Testing a 2-RDM bound against second-order perturbation theory: 8 electrons in 7 orbitals of trans-dichloroethylene with its C2–C3 bond stretched to 1.55 Å

trans-dichloroethylene (C₂H₂Cl₂, SMILES Cl/C=C/Cl, with its heavy atoms numbered from the left), with its C2–C3 bond stretched from 1.32 to 1.55 Å. It lies in the xy plane. Bond lengths in Å: C3–Cl4 1.71. We keep 8 electrons in 7 localized RHF/6-31G orbitals, and freeze the other 40. Filled in the mean field: 1 = s(Cl4), 2 = σ(C3–Cl4), 3 = p(Cl4), 4 = πz(C2–C3). Empty: 5 = πz*(C2–C3), 6 = σ*(C3–Cl4), 7 = outer p(Cl4). Outer orbitals lie beyond the valence shells.

H = Σ h_pq E_pq + ½ Σ (pq|rs)(E_pq E_rs − δ_qr E_ps), where E_pq = a_p†a_q + b_p†b_q, and a and b annihilate up and down electrons. Our bounds are for this finite model, defined by these rounded integrals, with h_pq = h_qp, (pq|rs) = (qp|rs) = (rs|pq) and all others zero. Repulsion integrals under 5 were replaced by their mean field. All energies are in millihartree.
h11 = −3703, h22 = −3758, h33 = −3240, h44 = −2342, h55 = −2183, h66 = −2867, h77 = −1991, h12 = −310, h13 = −11, h16 = 160, h23 = −14, h26 = 181, h37 = 490, h45 = 349, h67 = 4
(11|11) = 617, (11|22) = 411, (11|33) = 521, (11|44) = 203, (11|55) = 216, (11|66) = 402, (11|77) = 408, (22|22) = 622, (22|33) = 434, (22|44) = 334, (22|55) = 349, (22|66) = 551, (22|77) = 346, (33|33) = 528, (33|44) = 223, (33|55) = 233, (33|66) = 401, (33|77) = 410, (44|44) = 433, (44|55) = 437, (44|66) = 345, (44|77) = 204, (55|55) = 459, (55|66) = 365, (55|77) = 210, (66|66) = 542, (66|77) = 327, (77|77) = 356
(12|12) = 30, (13|13) = 104, (15|15) = 5, (16|16) = 49, (17|17) = 27, (23|23) = 30, (24|24) = 14, (25|25) = 15, (26|26) = 138, (27|27) = 8, (36|36) = 19, (37|37) = 71, (45|45) = 144, (46|46) = 12, (56|56) = 18, (67|67) = 10
(11|12) = −12, (11|16) = 38, (11|26) = −112, (11|37) = −120, (11|45) = −39, (22|12) = 45, (22|16) = −68, (22|26) = 18, (22|37) = −83, (22|45) = −101, (33|12) = 25, (33|16) = −14, (33|26) = −90, (33|37) = −110, (33|45) = −42, (44|12) = 7, (44|13) = 5, (44|16) = −35, (44|23) = 6, (44|26) = 81, (44|37) = −12, (55|12) = 6, (55|16) = −36, (55|26) = 86, (55|37) = −16, (66|12) = 21, (66|16) = −48, (66|26) = 49, (66|37) = −74, (66|45) = −108, (77|12) = 15, (77|16) = −6, (77|26) = −60, (77|37) = −60, (77|45) = −31
(12|16) = −34, (12|26) = −16, (12|37) = −13, (13|17) = −38, (13|23) = 28, (13|27) = −13, (13|36) = −18, (13|45) = 6, (13|67) = 20, (16|26) = −15, (16|37) = 10, (16|45) = 15, (17|23) = −12, (17|27) = 7, (17|36) = 11, (17|67) = −7, (23|27) = −11, (23|36) = −21, (23|45) = 6, (23|67) = 14, (24|25) = −13, (24|46) = 12, (24|56) = −14, (25|46) = −12, (25|56) = 15, (26|37) = 41, (26|45) = −43, (27|36) = 10, (27|67) = −8, (36|67) = −11, (37|45) = 8, (46|56) = −14

To see why a bound on the energy E of the lowest singlet is loose, we weaken the correlation. Let F = Σ ε_p n_p, where ε is the diagonal of the Fock matrix, and replace H by F + λ(H − F). Does the bound get the energy right to second order in λ, and which conditions make it do so? The variational 2-RDM (two-electron reduced density matrix) lower bound, or bootstrap, is a semidefinite program. Its unknowns are the one- and two-body moments (expectation values), and it minimizes ⟨H⟩ under conditions that the true state meets. The moments that it finds, the minimizer, need not be those of any state. They can be taken real, and averaged over spin rotations and the changes of orbitals' signs that leave H unchanged. We start with the sum rules ⟨N⟩ = 8, ⟨E_pq N⟩ = 8⟨E_pq⟩ and ⟨S²⟩ = 0, and with ⟨O†O⟩ ≥ 0 for every O that removes two electrons (the P condition), adds two (Q) or moves one (G). At each step we try further conditions, shortlist them by their results, and from that list keep the cheapest that gains at least two thirds as much as the best, as λ → 0 when we aim at weak coupling and otherwise at λ = 1. But if we aim at weak coupling and some get the second order right, we keep the cheapest of those.

For orbital 1, say, α1 = a1†a1, β1 = b1†b1, α1′ = 1 − α1, n1 = E11, m1 = 2 − n1, S1 is its spin, and s1 and d1 project on single and double occupation. A configuration lists the number of electrons in each orbital. The upper bound comes from a trial state, here the lowest singlet eigenvector, at −15802.392. Its main configurations, with their weights rounded down, are 2222000 91.7%, 2220200 6.5%, 2022020 0.74%, 2121110 0.29%, 2202002 0.15%, 2112011 0.13%. Numbers are computed in floating point unless they are called proved. Proved bounds are rounded outwards. Unproved energies and gains can be off by 1 in their last digit, as we round them so that they add up. Working uses the printed numbers, an expectation value given without working uses the unrounded moments, and a 0 may be a small number rounded.

The ε_p = h_pp + Σ_i [2(pp|ii) − (pi|pi)], summed over filled i, are −950, −852, −490, −403, 123, 313 and 639. The mean-field determinant has ⟨H⟩ = −15738.
Second-order perturbation theory lowers the energy by λ² times the sum over excitations of a squared matrix element divided by the rise in F. That is 144²/1052 ≈ 19.71 for 44→55, 138²/2330 ≈ 8.17 for 22→66, 4(12² − (−12)·(−43) + 43²)/1691 ≈ 3.49 for 24→56, 4(41² − 41·10 + 10²)/2294 ≈ 2.39 for 23→67, 71²/2258 ≈ 2.23 for 33→77, 49²/2526 ≈ 0.95 for 11→66, 4·15²/1789 ≈ 0.50 for 14→56, 27²/3178 ≈ 0.23 for 11→77 and 1.05 for the rest, which add up to 38.72.

At λ = 1, ½ and ¼, the lowest singlet's energy less the determinant's, divided by λ², is −64.392, −48.150 and −42.880. The gaps that P, Q and G leave, divided by λ², are 3.236, 2.005 and 1.704. Their limit as λ → 0 comes from another semidefinite program, for the first- and second-order changes in the moments, and is 1.582. It isn't zero, so P, Q and G get even the second-order energy wrong.

Step 1. We aim at weak coupling, and look at λ = ¼, with the lowest eigenvector there as the trial state. We show a few of the moments, rounded, in units of 10⁻⁶. We mostly pick ones that differ a lot from the trial state's, or that a test below depends on.
moment | meaning | trial state | minimizer
d7 | outer p(Cl4) doubly occupied | 75 | 88
m1n7 | holes in s(Cl4) times electrons in outer p(Cl4) | 25 | 90
m3n5 | holes in p(Cl4) times electrons in πz*(C2–C3) | 8 | 402
m3n7 | holes in p(Cl4) times electrons in outer p(Cl4) | 362 | 419
n5n7 | electrons in πz*(C2–C3) times electrons in outer p(Cl4) | 8 | 406
S6·S7 | spin correlation of σ*(C3–Cl4) and outer p(Cl4) | −21 | −42
E72E63 | electrons from σ(C3–Cl4) to outer p(Cl4) and from p(Cl4) to σ*(C3–Cl4) | 4568 | 1693
Against the trial state, the minimizer changes the terms of H that move no electrons by +0.109. Among the others, it saves most on moving two electrons from σ(C3–Cl4) and p(Cl4) to σ*(C3–Cl4) and outer p(Cl4) (−0.044), then a pair from σ(C3–Cl4) to σ*(C3–Cl4) (−0.037), then a pair from s(Cl4) to outer p(Cl4) (−0.028).
With K = n5 + n6 + n7 electrons excited, ⟨K(K − 1)⟩/⟨K⟩ would be 1 for double excitations alone. It is 1.00 in the trial state and 1.41 in the minimizer, whose excitations come in larger bunches.

To leading order, a double excitation's probability is the square of its amplitude, the moment that moves two electrons from given filled to given empty spin orbitals. So the sum of those squares, divided by half the number of excited electrons, should be at most 1 to that order. It is 0.998 in the trial state and 1.039 in the minimizer, which gets more amplitude than it pays for in excited electrons.

To find the numbered tests, we scan thousands of simple inequalities at the minimizer, and pick a few that it breaks, favouring short ones with a large estimated gain.

(1) X = α1′ + β3′ − β7 takes integer values, so X(X − 1) ≥ 0.
⟨½X(X − 1)⟩ = ⟨β7 + α1′β3′ − α1′β7 − β3′β7⟩ = 124 + 6 − 24 − 124 = −18, which is impossible. The trial state gives 5.1. Mixing in 18/23.1 ≈ 78% of the trial state would repair it, so alone it can close at most that much of the gap.

(2) W = 2 S3·S7 + S6·S7 vanishes unless outer p(Cl4) has an unpaired electron. If only orbital 3 has one too, W ≥ −3/2, and if only 6 has, W ≥ −¾. If both have, W is ¾ in the quartet and −¾ ± ½√3 in the doublets. So, rounding down, W ≥ −(13/8) s7.
⟨(13/8) s7 + 2 S3·S7 + S6·S7⟩ = (13/8)(73) + 2(−58) + (−42) ≈ −39, which is impossible. The trial state gives 7.4.

Erdahl's T1 condition is ⟨O†O + OO†⟩ ≥ 0 for any sum O of products of three annihilators. The three-body terms cancel. T2 is like T1, but for products of a creator followed by two annihilators. T2′ extends T2 by letting each of its two squares add its own single annihilators, on any of the same orbitals, to O. Braces limit O to some orbitals. Three sets in braces give the orbitals for each of O's three factors. Doublet or quartet limits O to that spin.
A condition's cost is its number of Lagrange multipliers: one for an equation or inequality, and r(r + 1)/2 for each spin block with r rows, which makes 3724 for P, Q and G.
Several candidates are chosen in advance, with each factor on all the filled or all the empty orbitals. They include two blocks of T2′ that we already expect, together, to get the second order right. To search for good orbitals for another condition, we estimate the gains of many choices at the λ that we look at, solve with up to three of the most promising, and list the best at that λ. Other candidates may just take the orbitals of a numbered test. In all we solve with 14 conditions, and list 12.
condition | cost | gap/λ² at 1 | at ½ | at ¼ | as λ → 0
(1) alone | 1 | 2.889 | 1.847 | 1.614 | 1.527
(2) for every choice of orbitals | 210 | 3.114 | 1.954 | 1.668 | 1.507
quartet T1 | 630 | 2.821 | 1.815 | 1.559 | 1.434
T2 on {1,2,3,4}†{5,6,7}{5,6,7} | 744 | 3.236 | 2.005 | 1.704 | 1.582
quartet T2 on {1,2,4,5,6} | 1275 | 1.636 | 0.909 | 0.744 | 0.686
T1 on {1,2,3,4}{1,2,3,4}{5,6,7} | 1347 | 1.785 | 0.986 | 0.860 | 0.844
T2′ on {1,2,3,4}†{5,6,7}{5,6,7} | 1353 | 1.958 | 0.814 | 0.517 | 0.391
T2′ on {5,6,7}†{1,2,3,4}{1,2,3,4} | 2124 | 2.095 | 0.849 | 0.513 | 0.310
T2 on {2,3,4,5,6}†{4,5}{2,4,5,6} | 2155 | 2.132 | 1.216 | 1.029 | 0.979
T2′ on {2,4,5,6} | 2928 | 1.969 | 1.084 | 0.911 | 0.887
T2 on {5,6,7}†{1,2,3,4}{5,6,7} | 3294 | 2.170 | 1.136 | 0.909 | 0.814
T2′ on {1,2,3,4}†{5,6,7}{5,6,7} plus T2′ on {5,6,7}†{1,2,3,4}{1,2,3,4} | 3477 | 1.608 | 0.501 | 0.213 | 0.000
The cheapest that gets the second order right, to these digits, is T2′ on {1,2,3,4}†{5,6,7}{5,6,7} plus T2′ on {5,6,7}†{1,2,3,4}{1,2,3,4}. We keep T2′ on {1,2,3,4}†{5,6,7}{5,6,7} plus T2′ on {5,6,7}†{1,2,3,4}{1,2,3,4}.

Step 2. We aim at full strength, and look at λ = 1. The unit is now 10⁻⁴.
moment | meaning | trial state | minimizer
m2m4 | holes in σ(C3–Cl4) times holes in πz(C2–C3) | 59 | 201
m4n5 | holes in πz(C2–C3) times electrons in πz*(C2–C3) | 2707 | 2761
m4n6 | holes in πz(C2–C3) times electrons in σ*(C3–Cl4) | 70 | 216
E62E54 | electrons from σ(C3–Cl4) to σ*(C3–Cl4) and from πz(C2–C3) to πz*(C2–C3) | 788 | 903
E62E73 | electrons from σ(C3–Cl4) to σ*(C3–Cl4) and from p(Cl4) to outer p(Cl4) | −718 | −765
Against the trial state, the minimizer changes the terms of H that move no electrons by +2.75. Among the others, it saves most on moving two electrons from σ(C3–Cl4) and πz(C2–C3) to πz*(C2–C3) and σ*(C3–Cl4) (−1.07), then two electrons from σ(C3–Cl4) and p(Cl4) to σ*(C3–Cl4) and outer p(Cl4) (−0.37), then a pair from s(Cl4) to σ*(C3–Cl4) (−0.37).
⟨K(K − 1)⟩/⟨K⟩ is 1.38, against 1.05 in the trial state.

(3) This tests the amplitude for moving two electrons from σ(C3–Cl4) and πz*(C2–C3) to πz(C2–C3) and σ*(C3–Cl4) with the T1 operators u = a4b5a6, v = b4a5a6 and w = a2a5b5, writing (u,v) for ⟨u†v + vu†⟩.
(u,u) = ⟨α4β5α6 + α4′β5′α6′⟩ = ⟨α4′ − α4′β5 − α4′α6 + β5α6⟩ = 695 − 688 − 50 + 45 = 2
(v,v) = ⟨β4α5α6 + β4′α5′α6′⟩ = ⟨β4′ − β4′α5 − β4′α6 + α5α6⟩ = 695 − 688 − 58 + 40 = −11, which is already impossible
(w,w) = ⟨α2α5β5 + α2′α5′β5′⟩ = ⟨α2′ − α2′α5 − α2′β5 + α5β5⟩ = 117 − 39 − 43 + 692 = 727
(u,v) = ⟨−a4†b5†b4a5⟩ = −5
(u,w) = ⟨−a4†a6†a5a2⟩ = −127
(v,w) = ⟨−a6†b4†b5a2⟩ = 32
For O = 7u + 3v + w, (O,O) = 49(2) + 9(−11) + 727 + 42(−5) + 14(−127) + 6(32) = −1070, which is impossible. The trial state gives 253.

(4) X = α5 + β5 + β6 − α4′ − β4′ takes integer values, so X(X − 1) ≥ 0.
⟨½X(X − 1)⟩ = ⟨α4′ + β4′ + α4′β4′ − α4′α5 − β4′α5 − α4′β5 − β4′β5 − α4′β6 − β4′β6 + α5β5 + α5β6 + β5β6⟩ = 695 + 695 + 681 − 693 − 688 − 688 − 693 − 58 − 50 + 692 + 45 + 40 = −22, which is impossible. The trial state gives 1.

We can ask that a few orbitals have a positive reduced density matrix, with only the electron numbers and spins that the other orbitals can complete. Its higher moments are new unknowns, shared with any other condition on those orbitals.
condition | cost | gap/λ² at 1 | at ½ | at ¼ | as λ → 0
(4) for every choice of orbitals | 105 | 1.484 | 0.461 | 0.196 | 0.000
T1 on {2,4,5,6} | 220 | 1.166 | 0.351 | 0.142 | 0.000
quartet T1 | 630 | 1.364 | 0.433 | 0.184 | 0.000
density matrix of {2,4,5,6} | 902 | 0.937 | 0.281 | 0.115 | 0.000
density matrices of {2,3,6,7} and {2,4,5,6} | 1804 | 0.751 | 0.207 | 0.081 | 0.000
T2 on {1,2,3,4}†{1,2,3,4}{5,6,7} | 5832 | 1.294 | 0.323 | 0.115 | 0.000
We keep the density matrix of {2,4,5,6}.

Step 3. We aim at full strength, and look at λ = 1.
moment | meaning | trial state | minimizer
m3m4 | holes in p(Cl4) times holes in πz(C2–C3) | 9 | 107
m4n5 | holes in πz(C2–C3) times electrons in πz*(C2–C3) | 2707 | 2720
m4n7 | holes in πz(C2–C3) times electrons in outer p(Cl4) | 9 | 117
S3·S6 | spin correlation of p(Cl4) and σ*(C3–Cl4) | 3 | 10
E62E54 | electrons from σ(C3–Cl4) to σ*(C3–Cl4) and from πz(C2–C3) to πz*(C2–C3) | 788 | 853
Against the trial state, the minimizer changes the terms of H that move no electrons by +1.61. Among the others, it saves most on moving two electrons from σ(C3–Cl4) and πz(C2–C3) to πz*(C2–C3) and σ*(C3–Cl4) (−0.53), then two electrons from σ(C3–Cl4) and p(Cl4) to σ*(C3–Cl4) and outer p(Cl4) (−0.37), then two electrons from s(Cl4) and πz(C2–C3) to πz*(C2–C3) and σ*(C3–Cl4) (−0.25).

(5) X = α5 + β5 + α7 − α4′ − β4′ takes integer values, so X(X − 1) ≥ 0.
⟨½X(X − 1)⟩ = ⟨α4′ + β4′ + α4′β4′ − α4′α5 − β4′α5 − α4′β5 − β4′β5 − α4′α7 − β4′α7 + α5β5 + α5α7 + β5α7⟩ = 691 + 691 + 671 − 684 − 676 − 676 − 684 − 29 − 29 + 671 + 24 + 21 = −9, which is impossible. The trial state gives 1.8.

(6) The spin of σ*(C3–Cl4) can couple to p(Cl4) only while that holds one electron, and S3·S6 is −¾ in a singlet and ¼ in a triplet. So S3·S6 ≤ ¼ s3.
⟨¼ s3 − S3·S6⟩ = ¼(19) − 10 = −5.25, which is impossible. The trial state gives 1.7.

We solve with 10 conditions, and list 7.
condition | cost | gap/λ² at 1 | at ½ | at ¼ | as λ → 0
density matrix of {3,6} | 15 | 0.925 | 0.276 | 0.112 | 0.000
density matrix of {4,5,7} | 105 | 0.871 | 0.248 | 0.100 | 0.000
T1 on {1,2,3,4}{1,2,3,4}{5,6,7} | 1347 | 0.803 | 0.223 | 0.088 | 0.000
T2 on {2,3,6,7} | 2380 | 0.823 | 0.238 | 0.095 | 0.000
T2 on {5,6,7}†{1,2,3,4}{5,6,7} | 3294 | 0.886 | 0.240 | 0.091 | 0.000
doublet T1 | 6328 | 0.621 | 0.165 | 0.054 | 0.000
T2′ on {1,2,3,4,6,7}†{4,5}{2,4,5,6,7} | 7008 | 0.731 | 0.230 | 0.092 | 0.000
We keep doublet T1.

Step 4. We aim at full strength, and look at λ = 1. The unit is now 10⁻⁵.
moment | meaning | trial state | minimizer
m1n7 | holes in s(Cl4) times electrons in outer p(Cl4) | 43 | 104
m3m4 | holes in p(Cl4) times holes in πz(C2–C3) | 89 | 462
m3n7 | holes in p(Cl4) times electrons in outer p(Cl4) | 865 | 925
m4n7 | holes in πz(C2–C3) times electrons in outer p(Cl4) | 87 | 459
E62E54 | electrons from σ(C3–Cl4) to σ*(C3–Cl4) and from πz(C2–C3) to πz*(C2–C3) | 7877 | 8401
Against the trial state, the minimizer changes the terms of H that move no electrons by +1.08. Among the others, it saves most on moving two electrons from σ(C3–Cl4) and πz(C2–C3) to πz*(C2–C3) and σ*(C3–Cl4) (−0.41), then two electrons from σ(C3–Cl4) and p(Cl4) to σ*(C3–Cl4) and outer p(Cl4) (−0.24), then two electrons from s(Cl4) and πz(C2–C3) to πz*(C2–C3) and σ*(C3–Cl4) (−0.17).

(7) This tests the amplitude for moving an electron from s(Cl4) to σ*(C3–Cl4) with the T1 operators u = a1a3a7, v = a2a3a7 and w = a3a6a7.
(u,u) = ⟨α1α3α7 + α1′α3′α7′⟩ = ⟨α7 + α1′α3′ − α1′α7 − α3′α7⟩ = 292 + 6 − 27 − 270 = 1
(v,v) = ⟨α2α3α7 + α2′α3′α7′⟩ = ⟨α7 + α2′α3′ − α2′α7 − α3′α7⟩ = 292 + 24 − 34 − 270 = 12
(w,w) = ⟨α3α6α7 + α3′α6′α7′⟩ = ⟨α3′ − α3′α6 − α3′α7 + α6α7⟩ = 299 − 96 − 270 + 89 = 22
(u,v) = ⟨−a2†a1α3′ + a2†a1α7⟩ = −5 + (−5) = −10
(u,w) = ⟨a6†a1α3′ − a6†a1α7⟩ = 11 − (−3) = 14
(v,w) = ⟨a6†a2α3′ − a6†a2α7⟩ = −16 − (−16) = 0
For O = 3u + v − w, (O,O) = 9(1) + 12 + 22 + 6(−10) − 6(14) − 2(0) = −101, which is impossible. The trial state gives 26.7.

(8) X = α3′ + α5 + β5 − α4′ − β4′ takes integer values, so X(X − 1) ≥ 0.
⟨½X(X − 1)⟩ = ⟨α4′ + β4′ − α3′α4′ − α3′β4′ + α3′α5 + α3′β5 + α4′β4′ − α4′α5 − β4′α5 − α4′β5 − β4′β5 + α5β5⟩ = 6882 + 6882 − 111 − 120 + 73 + 75 + 6685 − 6816 − 6732 − 6732 − 6816 + 6683 = −47, which is impossible. The trial state gives 18.3.

We solve with 8 conditions, and list 7.
condition | cost | gap/λ² at 1 | at ½ | at ¼ | as λ → 0
(7) with any coefficients | 6 | 0.601 | 0.161 | 0.053 | 0.000
density matrix of {3,4,5} | 105 | 0.602 | 0.163 | 0.054 | 0.000
T1 on {1,2,3,4}{5,6,7}{5,6,7} | 744 | 0.621 | 0.164 | 0.054 | 0.000
density matrix of {1,3,6,7} | 902 | 0.489 | 0.100 | 0.024 | 0.000
T1 on {1,2,3,4}{1,2,3,4}{5,6,7} | 1347 | 0.608 | 0.158 | 0.049 | 0.000
all of T1 | 6958 | 0.594 | 0.152 | 0.047 | 0.000
T2′ on {1,2,3,6,7} | 10455 | 0.429 | 0.096 | 0.026 | 0.000
We keep the density matrix of {1,3,6,7}.

At λ = 1 the gap is now 0.489, and the error in the second-order energy has gone from 1.582 to 0.000. Leaving out each addition in turn would lose 0.166, 0.038, 0.201 and 0.132 at λ = 1. For comparison, P, Q and G would leave 0.957 with all of T1 at a cost of 6958, or 0.069 with all of T2′ at a cost of 74781.

For the conditions that we kept, the Lagrange multipliers write H as a constant plus terms with nonnegative expectation values (a sum-of-squares certificate, too long to print). Rounding them and the trial state, checking in exact arithmetic and rounding the result outwards proves −15802.882 ≤ E ≤ −15802.391.
Evaluating the certificate in the trial state shows where the remaining gap is, rounded so as to add up: 0.002 in P, 0.032 in Q, 0.239 in G, 0.039 in T2′ on {1,2,3,4}†{5,6,7}{5,6,7} plus T2′ on {5,6,7}†{1,2,3,4}{1,2,3,4}, 0.043 in the density matrix of {2,4,5,6}, 0.117 in doublet T1 and 0.017 in the density matrix of {1,3,6,7}.